Two qubits with XY exchange, and one mode with rotating-wave coupling

With Pauli matrices X, Y, Z and an untruncated oscillator a, in units of a's quantum,
H = 0.5(Z₁ + Z₂) − 0.5(X₁X₂ + Y₁Y₂) + a†a + [(X₁ − iY₁)a† + h.c.].
Bound the ground energy E from below, by sums of squares and by constraints on the ground state's moments.

Bounds are rounded outwards (lower ones down, upper ones up). Gaps and percentages come from the printed numbers, unless stated otherwise.

H is real and commutes with Z₁Z₂(−1)^(a†a). A Ritz state with up to 2 quanta gives E ≤ −2.23606797, which is S ≈ 1.24 below the uncoupled level at −1.000. Dropping the square A†A with A = X₁ − iY₁ + a leaves −2 − 1.5Z₁ + 0.5Z₂ − 0.5(X₁X₂ + Y₁Y₂), so E ≥ −4.2361, a gap of 1.6 S.

Any other squares A†A may be dropped too, if what remains acts on the qubits alone. Letting A combine a, a† and qubit operators of the same symmetry gives −2.9402, closing 65% of that gap. Further terms in A, the best pair first, with the runners-up in brackets:
Z₁a and Z₁a†: −2.2402, 99.8% closed (in their place, the pair with Z₁Z₂a would reach about −2.5596 and that with X₁X₂a −2.8528).

Pruned and rounded, such a certificate is H = R + Σ Qᵢⱼvᵢ†vⱼ, with Q positive semidefinite and given by its lower triangle:
v = (X₁, iY₁, Z₁X₂, iZ₁Y₂, a, a†, Z₁a, Z₁a†),
Q = [0.64; −0.03, 0.64; 0.06, −0.25, 0.32; −0.25, 0.06, −0.25, 0.32; 0.29, −0.29, 0.09, −0.09, 0.27; 0.28, 0.28, −0.09, −0.09, 0, 0.27; −0.2, 0.2, 0.07, −0.07, −0.22, 0, 0.27; 0.23, 0.23, −0.07, −0.07, 0, 0.22, 0, 0.19].
Expanding reproduces H's terms with oscillators, here up to adjoints:
X₁a: 0.29 + 0.28 + 0.2 + 0.23 = 1
iY₁a: 0.2 + 0.23 + 0.29 + 0.28 = 1
a†a: 0.27 + 0.27 + 0.27 + 0.19 = 1
X₂a: 0.07 − 0.07 = 0
iY₂a: 0.07 − 0.07 = 0
Z₁X₂a: 0.09 − 0.09 = 0
iZ₁Y₂a: 0.09 − 0.09 = 0
Z₁a†a: −2·0.22 + 2·0.22 = 0
What remains is R = −2.38, so E ≥ −2.38. This short version closes 93% of the first gap.

Allowing every A that is linear in the oscillator is the same as minimizing ⟨H⟩ over moments of degree 2 with all ⟨A†A⟩ ≥ 0, and gives −2.23648. An eigenstate also has ⟨[H, O]⟩ = 0, which that optimum violates. Of the most violated cases, these four gain most, with shares from unrounded bounds:
[H, iY₂a] = −iX₁Y₂ − Y₁Y₂ + X₂a − iY₂a + X₁Z₂a has the mean 0.0056. Imposed alone, it closes 2.3% of what is left.
[H, X₂a] = −X₁X₂ + iY₁X₂ − X₂a + iY₂a + iY₁Z₂a has the mean 0.0056. Imposed alone, it closes 2.3% of what is left.
[H, iZ₁Y₂a] = iX₁Y₂ + Y₁Y₂ + X₁a + Z₁X₂a − iZ₁Y₂a − 2i(X₁Y₂a² − X₁Y₂a†a) + 2(Y₁Y₂a² + Y₁Y₂a†a) has the mean 0.0056. Imposed alone, it closes under 1% of what is left.
[H, Z₁X₂a] = X₁X₂ − iY₁X₂ + iY₁a − Z₁X₂a + iZ₁Y₂a − 2(X₁X₂a² − X₁X₂a†a) − 2i(Y₁X₂a² + Y₁X₂a†a) has the mean 0.0056. Imposed alone, it closes under 1% of what is left.
A ground state has ⟨O†[H, O]⟩ ≥ 0 as well, since O cannot lower its energy. One case limits the fourth moment:
O = a²: ⟨2X₁a†²a − 2iY₁a†²a + 2a†²a²⟩ ≤ 0.

In the table O runs over the products whose commutator fits the degree, and ⟨Oᵢ†[H, Oⱼ]⟩ is a positive matrix. A row keeps the bound from a subset of its constraints if that came out higher.
constraints | moments | lower bound | gap/S | time
degree 2: squares | 27 | −2.23648 | 3.3e-4 | 10 ms
and [H, O] | 27 | −2.23606798* | 8.1e-9 | 20 ms
and O†[H, O] | 27 | −2.23606798* | 8.1e-9 | 50 ms
degree 4: squares alone | 65 | −2.23648 | 3.3e-4 | 30 ms
and O†[H, O] for O = a² | 65 | −2.23606798* | 8.1e-9 | 30 ms
and [H, O] | 65 | −2.23606798* | 8.1e-9 | 30 ms
and O†[H, O] | 65 | −2.23606798* | 8.1e-9 | 0.1 s
*Proved, but the solver was too inaccurate to tell whether these constraints give more.
Squares of degree 4 alone gain nothing, as their quartic terms cannot cancel. The solver's residuals are bounded with the ground state's ‖aᵏψ‖ ≤ 2ᵏ, which follows from taking those powers for O. Maximizing ⟨H⟩ under the last row's constraints gives E ≤ −2.2360678 with no trial state.

With ⟨H⟩ held below the Ritz bound, the sixth row encloses these moments of the equal mixture of ground states:
moment | first row's optimum (uncertified) | proved
⟨Z₁⟩ | −0.001 | [−0.0001, 0.0001]
⟨Z₂⟩ | −0.795 | [−0.8001, −0.7999]
⟨X₁X₂⟩ | 0.447 | [0.4472, 0.4473]
⟨Y₁Y₂⟩ | 0.447 | [0.4472, 0.4473]
⟨X₁a⟩ | −0.459 | [−0.4473, −0.4472]
⟨iY₁a⟩ | −0.459 | [−0.4473, −0.4472]
⟨a²⟩ | within 1e-4 of 0 | [−0.0001, 0.0001]
⟨a†a⟩ | 0.444 | [0.3999, 0.4001]